Keeping one direction of a positive remainder for a linear rotor in an axial field

(a) A linear rotor has H = L² + V with V = −cos²θ, in units of its rotational constant. E₀ is its lowest energy. Compare V with a solvable potential, then improve that bound by the Cauchy–Schwarz inequality.
(b) As in (a), with V = −2 cos²θ.

Bounds are rounded outwards (lower ones down, upper ones up). Percentages come from the rounded numbers as printed.

(a) The ground state has no node, so work among functions of θ alone. Here ∇²ψ = ψ″ + ψ′ cot θ, with weight sin θ. With c = cos θ ∈ [−1, 1], V = −c².

Without V, H₀ has the levels n(n + 1), with φ = 1 at energy e₀ = 0 and a gap Δ = 2 above it. The remainder P = V + 1 is nonnegative,
  V + 1 = 1 − c² ≥ 0
and dropping it gives E₀ ≥ −1.

Keep instead P ≥ |Pφ⟩⟨Pφ|/⟨P⟩ and H₀ ≥ e₀ + Δ(1 − |φ⟩⟨φ|). Their sum exceeds e₀ by at least the lower eigenvalue δ of a 2 × 2 matrix on the span of φ and Pφ, with trace Δ + ⟨P²⟩/⟨P⟩ and determinant Δ⟨P⟩. Averaging over the normalized measure, ⟨cⁿ⁺²⟩/⟨cⁿ⟩ = (n + 1)/(n + 3) and odd moments vanish, so ⟨c²⟩ = 1/3 and ⟨c⁴⟩ = 1/5. Then
  ⟨P⟩ = ⟨−c² + 1⟩ = −1/3 + 1 = 2/3
  ⟨P²⟩ = ⟨c⁴ − 2c² + 1⟩ = 1/5 − 2/3 + 1 = 8/15
  trace = 2 + (8/15)/(2/3) = 14/5 and determinant = 4/3
so E₀ ≥ −1 + δ = −1 + 7/5 − √((7/5)² − 4/3) = 2/5 − √141/15 > −0.392. From above, φ itself gives E₀ ≤ −1 + 2/3 = −1/3 < −0.333.

So −0.392 ≤ E₀ ≤ −0.333, a gap of 9.1% of the zero-point energy (0.651). Numerically (uncertified) E₀ ≈ −0.3486. On the same scale the lower bounds −1.000 and −0.392 miss it by 100% and 6.7%, and the upper by 2.4%. The projection recovers 93% of what dropping P lost.

(b) With c = cos θ ∈ [−1, 1], V = −2c².

Without V, H₀ has the levels n(n + 1), with φ = 1 at energy e₀ = 0 and a gap Δ = 2 above it. The remainder P = V + 2 is nonnegative,
  V + 2 = 2 − 2c² = 2(1 − c²) ≥ 0
and dropping it gives E₀ ≥ −2.

Averaging over the normalized measure, ⟨cⁿ⁺²⟩/⟨cⁿ⟩ = (n + 1)/(n + 3) and odd moments vanish, so ⟨c²⟩ = 1/3 and ⟨c⁴⟩ = 1/5. Then
  ⟨P⟩ = ⟨−2c² + 2⟩ = −2/3 + 2 = 4/3
  ⟨P²⟩ = ⟨4c⁴ − 8c² + 4⟩ = 4/5 − 8/3 + 4 = 32/15
  trace = 2 + (32/15)/(4/3) = 18/5 and determinant = 8/3
so E₀ ≥ −2 + δ = −2 + 9/5 − √((9/5)² − 8/3) = −1/5 − √129/15 > −0.958. From above, φ itself gives E₀ ≤ −2 + 4/3 = −2/3 < −0.666.

Take ψ = 1 + c²/4 + c⁴/4, so that ψ′ = (−c³ − c/2) sin θ. With ⟨c⁶⟩ = 1/7, ⟨c⁸⟩ = 1/9 and ⟨c¹⁰⟩ = 1/11 as well,
  norm = ⟨c⁸/16 + c⁶/8 + 9c⁴/16 + c²/2 + 1⟩ = 1/144 + 1/56 + 9/80 + 1/6 + 1 = 1643/1260
  kinetic = ⟨−c⁸ + 3c⁴/4 + c²/4⟩ = −1/9 + 3/20 + 1/12 = 11/90
  potential = ⟨−c¹⁰/8 − c⁸/4 − 9c⁶/8 − c⁴ − 2c²⟩ = −1/88 − 1/36 − 9/56 − 1/5 − 2/3 = −7391/6930
and E₀ ≤ (11/90 − 7391/6930)/(1643/1260) < −0.724.

So −0.958 ≤ E₀ ≤ −0.724, a gap of 18% of the zero-point energy (1.27). Numerically (uncertified) E₀ ≈ −0.7294. On the same scale the lower bounds −2.000 and −0.958 miss it by 100% and 18%, and the upper bounds −0.666 and −0.724 by 5.0% and 0.43%. The projection recovers 82% of what dropping P lost.